Bounds on ground-state correlations in the t–J model on the distorted diamond chain at n = 2/3

Spin-½ electrons move on an infinite one-dimensional lattice with sites A, B and C in each cell, and the operators c are projected so that no site is doubly occupied. Each cell's bonds, with the far end's cell offset in brackets, are of two types:
  α (strong sides): A–B, C–A(1), with t = 1, J = 2
  β (weak sides): A–C, B–A(1), with t = 0.8, J = 1.28
Coordination numbers are 4 for A, and 2 for B and C.

  H = Σ_bonds [−t T_ij + J(S_i·S_j − (1/4) n_i n_j)],

with T_ij = Σ_σ (c†_iσ c_jσ + h.c.), n_i = n_i↑ + n_i↓ and S_i the spin at i. There are n = 2/3 electrons per site, or 2 per cell, and e is the ground-state energy per site. What can be proved about ⟨n(A0) n(C0)⟩ and ⟨n(B0)⟩ and about other local means, in any ground state averaged over the translations and point symmetries of H? Sites are named by position, so B1 is site B of cell 1.

Bounds and proved ranges are rounded outwards (lower ends down, upper ends up), and a tiny safety margin can shift even round values. Percentages and ratios come from the printed numbers.

Averaging also over spin rotations changes none of the means bounded here. The state's expectation values (moments) have the given density, and obey four more kinds of constraint. Minimizing and maximizing a mean over all symmetric moments that do so is a semidefinite program, whose dual certifies the range.

Positivity: ⟨O†O⟩ ≥ 0 for every O on one bond, and for all linear combinations of the following. Operators are taken from windows: those of radius 0 to 2, counted in bonds, around the sites A0 C0 hold 2, 6 and 9 sites. The largest supplies c_i. That of radius 1 supplies S_i; n_i; c†_i c_j; c_i c_j; ñ_i c_j; S_i c_j; S_i S_j; S_i c_l. Here a pair i, j is a bond; l is two bonds from i; ñ_i = n_i − 2/3. Adjoints and all spin components are included. Positivity is also imposed for all O on the sites A0 B0 C0 A1. These involve 479 moments and give e ≥ −1.1680.

Energy: a ground state lies below every trial state. Uncorrelated sites, filled at random, have energy −164/675. A Fermi sea with one fixed spin direction on each site in a quadrupled cell (hardly any net spin, densities that differ by up to 0.82 on equivalent sites) gives e ≤ −0.7826. Matrix-product states of bond dimension 16 and 40 give e ≤ −1.1059 and −1.1078. So the moments' energy is held below −1.1078.

Stationarity: ⟨[H, O]⟩ = 0 for every number-conserving O. A search among O of low degree gave 17 independent equations with no new moments, raising the bound to −1.1670. Examples follow. We write S_ij = ½ c†_i σ c_j + h.c. (σ being the Pauli matrices).
O = Σ_σ c†_iσ c_jσ − h.c., with i = C1, j = A1, gives after merging equivalent terms
  −1.6⟨n(A1)⟩ + 1.6⟨n(B1)⟩ + ⟨T(B1,C1)⟩ − ⟨T(A1,A2)⟩ + 0.8⟨T(B0,C1)⟩ + ⟨T(C0,C1)⟩ − 0.5⟨n(A1) T(B1,C1)⟩ + 0.5⟨n(B1) T(A1,C1)⟩ + 2⟨S(A1)·S(B1,C1)⟩ − 2⟨S(B1)·S(A1,C1)⟩ + 0.5⟨n(C1) T(A1,A2)⟩ − 0.5⟨n(A2) T(A1,C1)⟩ − 2⟨S(C1)·S(A1,A2)⟩ + 2⟨S(A2)·S(A1,C1)⟩ + 0.32⟨n(B0) T(A1,C1)⟩ − 0.4⟨n(A1) T(B0,C1)⟩ − 1.28⟨S(B0)·S(A1,C1)⟩ + 1.6⟨S(A1)·S(B0,C1)⟩ + 0.5⟨n(C0) T(A1,C1)⟩ − 0.5⟨n(A1) T(C0,C1)⟩ − 2⟨S(C0)·S(A1,C1)⟩ + 2⟨S(A1)·S(C0,C1)⟩ = 0.
Without stationarity, the moments found at the lowest and highest ⟨n(A0) n(C0)⟩ make it 0.59 and −0.17.
O = Σ_σ c†_iσ c_jσ − h.c., with i = B1, j = A1, gives after merging equivalent terms
  −2⟨n(A1)⟩ + 2⟨n(B1)⟩ + 0.8⟨T(B1,C1)⟩ − 0.8⟨T(A1,A2)⟩ + 0.8⟨T(B0,B1)⟩ + ⟨T(C0,B1)⟩ − 0.4⟨n(A1) T(B1,C1)⟩ + 0.32⟨n(C1) T(A1,B1)⟩ + 1.6⟨S(A1)·S(B1,C1)⟩ − 1.28⟨S(C1)·S(A1,B1)⟩ + 0.4⟨n(B1) T(A1,A2)⟩ − 0.32⟨n(A2) T(A1,B1)⟩ − 1.6⟨S(B1)·S(A1,A2)⟩ + 1.28⟨S(A2)·S(A1,B1)⟩ + 0.32⟨n(B0) T(A1,B1)⟩ − 0.4⟨n(A1) T(B0,B1)⟩ − 1.28⟨S(B0)·S(A1,B1)⟩ + 1.6⟨S(A1)·S(B0,B1)⟩ + 0.5⟨n(C0) T(A1,B1)⟩ − 0.5⟨n(A1) T(C0,B1)⟩ − 2⟨S(C0)·S(A1,B1)⟩ + 2⟨S(A1)·S(C0,B1)⟩ = 0.
Without stationarity, the moments found at the lowest and highest ⟨n(A0) n(C0)⟩ make it 0.52 and −0.01.

Stability: the state is a ground state of H − μN for some chemical potential μ, so ⟨O†[H − μN, O]⟩ ≥ 0. This is imposed for linear combinations of one-site operators from the window of radius 1. Since μ is unknown, they have to conserve N. For Hermitian O it is the sum rule ⟨[O, [H, O]]⟩ ≥ 0:
  O = n(A0) gives 2⟨T(A0,B0)⟩ + 1.6⟨T(A0,C0)⟩ ≥ 0;
  O = Sᶻ(A0) gives 0.5⟨T(A0,B0)⟩ − (8/3)⟨S(A0)·S(B0)⟩ + 0.4⟨T(A0,C0)⟩ − (128/75)⟨S(A0)·S(C0)⟩ ≥ 0.

The table has the proved ranges as constraints are added, and then as some are weakened again.
constraints | ⟨n(A0) n(C0)⟩ | ⟨n(B0)⟩ | seconds
single bonds and energy | 0.150 to 0.667 | 0.500 to 0.850 | <0.1
positivity and energy | 0.347 to 0.565 | 0.543 to 0.695 | 1
+ stationarity | 0.371 to 0.561 | 0.571 to 0.659 | 1
+ stability | 0.371 to 0.561 | 0.571 to 0.659 | 1
all four, with the mean-field ceiling −0.7826 | 0.244 to 0.667 | 0.501 to 0.782 | 1
no energy ceiling | 0.137 to 0.667 | 0.499 to 0.895 | 1
no energy ceiling and no stability | 0.122 to 0.667 | 0.499 to 0.915 | 0.9
For ⟨n(A0) n(C0)⟩, stationarity narrows the range by 13%. With no ceiling it is 2.8 times as wide. For ⟨n(B0)⟩, stationarity narrows the range by 42%. With no ceiling it is 4.5 times as wide.

With all constraints, the proved ranges are these, beside uncertified values.
mean | bonds apart | proved range | best trial state | mean field
⟨n(B0)⟩ | 0 | 0.571 to 0.659 | 0.603 | 0.603
⟨n(A0)⟩ | 0 | 0.683 to 0.858 | 0.794 | 0.795
⟨T(A0,C0)⟩ | 1 | 0.091 to 0.536 | 0.231 | 0.180
⟨T(A0,B0)⟩ | 1 | 0.165 to 0.574 | 0.457 | 0.301
⟨T(C0,B1)⟩ | 2 | −0.513 to 0.842 | 0.678 | 0.109
⟨T(B0,C1)⟩ | 2 | −0.752 to 0.792 | 0.020 | 0.000
⟨S(A0)·S(C0)⟩ | 1 | −0.265 to 0.000 | −0.083 | −0.082
⟨S(A0)·S(B0)⟩ | 1 | −0.318 to −0.131 | −0.273 | −0.114
⟨S(C0)·S(B1)⟩ | 2 | −0.234 to 0.141 | −0.062 | 0.129
⟨S(A0)·S(A1)⟩ | 2 | −0.113 to 0.177 | 0.050 | 0.157
⟨n(A0) n(C0)⟩ | 1 | 0.371 to 0.561 | 0.469 | 0.465
⟨n(A0) n(B0)⟩ | 1 | 0.377 to 0.558 | 0.435 | 0.495
⟨n(B0) n(B1)⟩ | 2 | 0.141 to 0.558 | 0.343 | 0.363
⟨n(A0) n(A1)⟩ | 2 | 0.420 to 0.752 | 0.624 | 0.628
⟨n(C0) n(B1)⟩ | 2 | 0.134 to 0.568 | 0.243 | 0.515
⟨n(B0) n(C1)⟩ | 2 | 0.130 to 0.579 | 0.358 | 0.205

The sign of the spin correlation is antiferromagnetic for ⟨S(A0)·S(B0)⟩, and left open for ⟨S(A0)·S(C0)⟩, ⟨S(C0)·S(B1)⟩ and ⟨S(A0)·S(A1)⟩. The ranges prove, for instance, ⟨n(A0)⟩ > ⟨n(B0)⟩. They exclude the mean-field value of ⟨S(A0)·S(B0)⟩. The energy itself is known to 6.8% of the 0.8648 gained over the uncorrelated sites: −1.1670 ≤ e ≤ −1.1078.